Testing the harmonic approximation for a cosh-type well in three-dimensional hyperbolic space

(a) A particle in three-dimensional hyperbolic space of curvature −1 has H = −∇² + V with V = (1/4) cosh²r − 12 sech⁴r (ħ²/2m = 1), where r is the distance from a fixed point. E₀ is its lowest energy. Let C be the estimate of E₀ from the harmonic approximation at the minimum of V. Prove or refute the claim E₀ ≥ C.
(b) As in (a), with V = 2 cosh²r − 12 sech⁴r.
(c) As in (a), with V = 4 cosh²r − 12 sech⁴r.

Bounds are rounded outwards (lower ones down, upper ones up), and in the proof C is rounded towards E₀. Gaps and percentages come from the rounded numbers as printed.

(a) The ground state has no node, so work among radial states. Here ∇²ψ = ψ″ + 2ψ′ coth r, with weight sinh²r. Put y = sech²r ∈ (0, 1], so that y′ = −2y tanh r, tanh²r = 1 − y and V = 1/(4y) − 12y².

V is least at r = 0, where V ≈ −47/4 + (97/4)r², a 3-dimensional oscillator. So C = −47/4 + 3√(97/4) = 3√97/2 − 47/4 > 3.023.

The state ψ = (sech r)^a has ⟨yⁿ⁺¹⟩/⟨yⁿ⟩ = 2(a + n − 1)/(2a + 2n + 1), and kinetic energy 3a²/(2a + 1). So ⟨H⟩ = 3a²/(2a + 1) + (2a − 1)/(8(a − 2)) − 48a(a − 1)/((2a + 1)(2a + 3)), which has a minimum near a = 3.40, and a = 3 gives E₀ ≤ 27/7 + 5/8 − 32/7 = −5/56 < −0.089. That is less than C, so the claim is false.

A valid lower bound. For real W(r), integrating ‖ψ′ + Wψ‖² by parts gives H = A†A + U, with A = d/dr + W and U = V + div W − W², where div W = W′ + 2W coth r. As A†A ≥ 0, E₀ ≥ inf U, and a number lies under U if the difference can be written with no negative term. With W = (a + by) tanh r, U = 1/(4y) + 2a − a² + (a² − 2ab + a)y + (2ab − b² + 3b − 12)y² + b²y³, and inf U is largest near a = 2.69 and b = 1.15. For W = (27/10 + 17y/15) tanh r,
  div W = 27/5 + 27y/10 + 17y²/5 and W² = 729/100 − 117y/100 − 1088y²/225 − 289y³/225
  U = 1/(4y) − 189/100 + 387y/100 − 847y²/225 + 289y³/225
  y(U + 1/4) = 1/4 − 41y/25 + 387y²/100 − 847y³/225 + 289y⁴/225 = (1 − y)[(y − 5/12)²(1903/1350 − 289y/225) + 41/7776 + 83y/10800] ≥ 0
so E₀ ≥ −1/4 = −0.25.

So −0.250 ≤ E₀ ≤ −0.089, a gap of 1.4% of the zero-point energy (11.6). Numerically (uncertified) E₀ ≈ −0.1724. On the same scale the lower bound misses it by 0.67%, and the upper by 0.72%. C ≈ 3.0233 lies above the numerical E₀ by 28% of that scale.

(b) Put y = sech²r ∈ (0, 1], so that y′ = −2y tanh r, tanh²r = 1 − y and V = 2/y − 12y².

V is least at r = 0, where V ≈ −10 + 26r², a 3-dimensional oscillator. So C = −10 + 3√26 > 5.297.

The state ψ = (sech r)^a has ⟨yⁿ⁺¹⟩/⟨yⁿ⟩ = 2(a + n − 1)/(2a + 2n + 1), and kinetic energy 3a²/(2a + 1). So ⟨H⟩ = 3a²/(2a + 1) + (2a − 1)/(a − 2) − 48a(a − 1)/((2a + 1)(2a + 3)), which has a minimum near a = 4.34, and a = 4 gives E₀ ≤ 16/3 + 7/2 − 64/11 = 199/66 < 3.016. That is less than C, so the claim is false.

A valid lower bound. With W = (a + by + ky²) tanh r, U = 2/y + 2a − a² + (a² − 2ab + a)y + (2ab − 2ak − b² + 3b − 2k − 12)y² + (2ak + b² − 2bk + 5k)y³ + (2bk − k²)y⁴ + k²y⁵, and inf U is largest near a = 4.55, b = −1.44 and k = 1.23. For W = (55/12 − 3y/2 + 5y²/4) tanh r,
  div W = 55/6 + 55y/12 − 7y² + 25y³/4 and W² = 3025/144 − 5005y/144 + 659y²/24 − 419y³/24 + 85y⁴/16 − 25y⁵/16
  U = 2/y − 1705/144 + 5665y/144 − 1115y²/24 + 569y³/24 − 85y⁴/16 + 25y⁵/16
  y(U − 3643/1280) = 2 − 169187y/11520 + 5665y²/144 − 1115y³/24 + 569y⁴/24 − 85y⁵/16 + 25y⁶/16 = (y − 2/5)²[(y − 4/5)²[(25/16)(y − 1/2)² + 61/192] + 16(y − 3301/3840)² + 5551/102400] + (1/16)(y − 3/5)² + (407/90000 − 1099y/288000) ≥ 0
so E₀ ≥ 3643/1280 > 2.846.

So 2.846 ≤ E₀ ≤ 3.016, a gap of 1.3% of the zero-point energy (12.9). Numerically (uncertified) E₀ ≈ 2.9445. On the same scale the lower bound misses it by 0.76%, and the upper by 0.55%. C ≈ 5.2971 lies above the numerical E₀ by 18% of that scale.

(c) Put y = sech²r ∈ (0, 1], so that y′ = −2y tanh r, tanh²r = 1 − y and V = 4/y − 12y².

V is least at r = 0, where V ≈ −8 + 28r², a 3-dimensional oscillator. So C = −8 + 3√28 = 6√7 − 8 > 7.874.

The state ψ = (sech r)^a has ⟨yⁿ⁺¹⟩/⟨yⁿ⟩ = 2(a + n − 1)/(2a + 2n + 1), and kinetic energy 3a²/(2a + 1). So ⟨H⟩ = 3a²/(2a + 1) + 2(2a − 1)/(a − 2) − 48a(a − 1)/((2a + 1)(2a + 3)), which has a minimum near a = 4.92, and a = 5 gives E₀ ≤ 75/11 + 6 − 960/143 = 873/143 < 6.105. That is less than C, so the claim is false.

A valid lower bound. With W = a tanh r, U = 4/y + 2a − a² + (a² + a)y − 12y², and inf U is largest near a = 4.61. For W = (23/5) tanh r,
  div W = 46/5 + 23y/5 and W² = 529/25 − 529y/25
  U = 4/y − 299/25 + 644y/25 − 12y²
  y(U − 29/5) = 4 − 444y/25 + 644y²/25 − 12y³ = (1 − y)[12(y − 43/75)² + 104/1875] ≥ 0
so E₀ ≥ 29/5 = 5.8.

So 5.800 ≤ E₀ ≤ 6.105, a gap of 2.2% of the zero-point energy (14.1). Numerically (uncertified) E₀ ≈ 6.0708. On the same scale the lower bound misses it by 1.9%, and the upper by 0.24%. C ≈ 7.8745 lies above the numerical E₀ by 13% of that scale.